A bound from hypervirial identities for a quartic-plus-sextic potential on the line

(a) A particle on the line has H = −d²/dx² + V with V = x⁶/4 + x⁴/4 (ħ²/2m = 1). E₀ is its lowest energy. Bound E₀ from below using only the relations between the moments of an eigenstate.
(b) As in (a), with V = 9x⁶ + x⁴/4.

Bounds are rounded outwards (lower ones down, upper ones up). Gaps and percentages come from the rounded numbers as printed.

(a) The ground state has no node, so work among even states. By symmetry all formulas are written for x > 0.

In an eigenstate the commutator of H with xⁿ⁺¹ d/dx averages to zero. Eliminating ψ′² by the equation of motion leaves E⟨xⁿ⟩ = ⟨xⁿV + xⁿ⁺¹V′/(2n + 2)⟩ − (n(n − 1)/4)⟨xⁿ⁻²⟩. A combination of these reads E⟨w⟩ = ⟨wU⟩, and if its weight w(x) is positive then E ≥ inf U.

Here
  n = 0: E = ⟨x⁶ + 3x⁴/4⟩
  n = 2: E⟨x²⟩ = ⟨x⁸/2 + 5x⁶/12 − 1/2⟩
  n = 4: E⟨x⁴⟩ = ⟨2x¹⁰/5 + 7x⁸/20 − 3x²⟩
The weight w = x⁴ − 10x²/3 + 3 = (x² − 5/3)² + 2/9 gives wU = 2x¹⁰/5 − 79x⁸/60 + 29x⁶/18 + 9x⁴/4 − 3x² + 5/3, and
  (3x⁴ − 10x² + 9)(U − 7/15) = 6x¹⁰/5 − 79x⁸/20 + 29x⁶/6 + 107x⁴/20 − 13x²/3 + 4/5 = (x² − 1/3)²[(6/5)x²(x² − 21/16)² + 341x²/640 + 104/15] + x⁴/2 + 4/135 ≥ 0
so E₀ ≥ 7/15 > 0.466.

Add
  n = 6: E⟨x⁶⟩ = ⟨5x¹²/14 + 9x¹⁰/28 − 15x⁴/2⟩
The weight w = x⁶ + 3x⁴ − 15x² + 13 = (x² − 3/2)²(x² + 23/4) + x⁴/4 + 1/16 gives wU = 5x¹²/14 + 213x¹⁰/140 − 129x⁸/20 + 27x⁶/4 + 9x⁴/4 − 9x² + 15/2, and
  (x⁶ + 3x⁴ − 15x² + 13)(U − 9/16) = 5x¹²/14 + 213x¹⁰/140 − 129x⁸/20 + 99x⁶/16 + 9x⁴/16 − 9x²/16 + 3/16 = (27/64)(x² − 2/3)² + x⁶(x² − 3/2)²(5x²/14 + 363/140) + 21x⁸/40 + 99x⁶/280 + 9x⁴/64 ≥ 0
so E₀ ≥ 9/16 > 0.562.

Upper bound. The mean energy of any trial state is at least E₀. The state ψ = e^(−ax²/2) has ⟨xⁿ⁺²⟩/⟨xⁿ⟩ = (n + 1)/(2a), and kinetic energy a/2. So ⟨H⟩ = a/2 + 15/(32a³) + 3/(16a²), which has a minimum near a = 1.40, and a = 3/2 gives E₀ ≤ 3/4 + 5/36 + 1/12 = 35/36 < 0.973.

A more flexible state does better. Take ψ = (1 + 3x²/4)φ with φ = e^(−9x²/8), so that ψ′/φ = −27x³/16 − 3x/4. Averaging over the normalized φ², ⟨xⁿ⁺²⟩/⟨xⁿ⟩ = 2(n + 1)/9, so ⟨x²⟩ = 2/9, ⟨x⁴⟩ = 4/27, ⟨x⁶⟩ = 40/243, ⟨x⁸⟩ = 560/2187 and ⟨x¹⁰⟩ = 1120/2187. Then
  norm = ⟨9x⁴/16 + 3x²/2 + 1⟩ = 1/12 + 1/3 + 1 = 17/12
  kinetic = ⟨729x⁶/256 + 81x⁴/32 + 9x²/16⟩ = 15/32 + 3/8 + 1/8 = 31/32
  potential = ⟨9x¹⁰/64 + 33x⁸/64 + 5x⁶/8 + x⁴/4⟩ = 35/486 + 385/2916 + 25/243 + 1/27 = 1003/2916
and E₀ ≤ (31/32 + 1003/2916)/(17/12) = 30623/33048 < 0.927.

So 0.562 ≤ E₀ ≤ 0.927, a gap of 40% of the zero-point energy. Numerically (uncertified) E₀ ≈ 0.9202. On the same scale the lower bounds 0.466 and 0.562 miss it by 49% and 39%, and the upper bounds 0.973 and 0.927 by 5.7% and 0.74%.

(b) Here
  n = 0: E = ⟨36x⁶ + 3x⁴/4⟩
  n = 2: E⟨x²⟩ = ⟨18x⁸ + 5x⁶/12 − 1/2⟩
  n = 4: E⟨x⁴⟩ = ⟨72x¹⁰/5 + 7x⁸/20 − 3x²⟩
The weight w = x⁴ − 3x²/2 + 5/8 = (x² − 3/4)² + 1/16 gives wU = 72x¹⁰/5 − 533x⁸/20 + 175x⁶/8 + 15x⁴/32 − 3x² + 3/4, and
  (8x⁴ − 12x² + 5)(U − 3/4) = 576x¹⁰/5 − 1066x⁸/5 + 175x⁶ − 9x⁴/4 − 15x² + 9/4 = x²(x² − 1/4)²[(576/5)(x² − 3/4)² + 86x²/5 + 126/5] + (3025/64)(x² − 12/55)² + 1667x⁴/320 ≥ 0
so E₀ ≥ 3/4 = 0.75.

Add
  n = 6: E⟨x⁶⟩ = ⟨90x¹²/7 + 9x¹⁰/28 − 15x⁴/2⟩
The weight w = x⁶ + 3x⁴/5 − 2x² + 4/5 = x²(x² − 1/2)² + (8/5)(x² − 45/64)² + 23/2560 gives wU = 90x¹²/7 + 6273x¹⁰/700 − 3579x⁸/100 + 839x⁶/30 − 69x⁴/10 − 9x²/5 + 1, and
  (5x⁶ + 3x⁴ − 10x² + 4)(U − 7/6) = 450x¹²/7 + 6273x¹⁰/140 − 3579x⁸/20 + 134x⁶ − 38x⁴ + 8x²/3 + 1/3 = (x² − 2/5)²[(x² − 1/2)²(450x⁴/7 + 425x²/3 + 25/3) + 2575x⁶/168 + 725x⁴/336] + 2963x¹⁰/840 + 59x⁸/1680 ≥ 0
so E₀ ≥ 7/6 > 1.166.

Upper bound. The state ψ = e^(−ax²/2) has ⟨xⁿ⁺²⟩/⟨xⁿ⟩ = (n + 1)/(2a), and kinetic energy a/2. So ⟨H⟩ = a/2 + 135/(8a³) + 3/(16a²), which has a minimum near a = 3.19, and a = 3 gives E₀ ≤ 3/2 + 5/8 + 1/48 = 103/48 < 2.146.

A more flexible state does better. Take ψ = (1 + 5x²/3)φ with φ = e^(−5x²/2), so that ψ′/φ = −25x³/3 − 5x/3. Averaging over the normalized φ², ⟨xⁿ⁺²⟩/⟨xⁿ⟩ = (n + 1)/10, so ⟨x²⟩ = 1/10, ⟨x⁴⟩ = 3/100, ⟨x⁶⟩ = 3/200, ⟨x⁸⟩ = 21/2000 and ⟨x¹⁰⟩ = 189/20000. Then
  norm = ⟨25x⁴/9 + 10x²/3 + 1⟩ = 1/12 + 1/3 + 1 = 17/12
  kinetic = ⟨625x⁶/9 + 250x⁴/9 + 25x²/9⟩ = 25/24 + 5/6 + 5/18 = 155/72
  potential = ⟨25x¹⁰ + 1105x⁸/36 + 59x⁶/6 + x⁴/4⟩ = 189/800 + 1547/4800 + 59/400 + 3/400 = 137/192
and E₀ ≤ (155/72 + 137/192)/(17/12) = 1651/816 < 2.024.

So 1.166 ≤ E₀ ≤ 2.024, a gap of 43% of the zero-point energy. Numerically (uncertified) E₀ ≈ 2.0030. On the same scale the lower bounds 0.750 and 1.166 miss it by 63% and 42%, and the upper bounds 2.146 and 2.024 by 7.1% and 1.0%.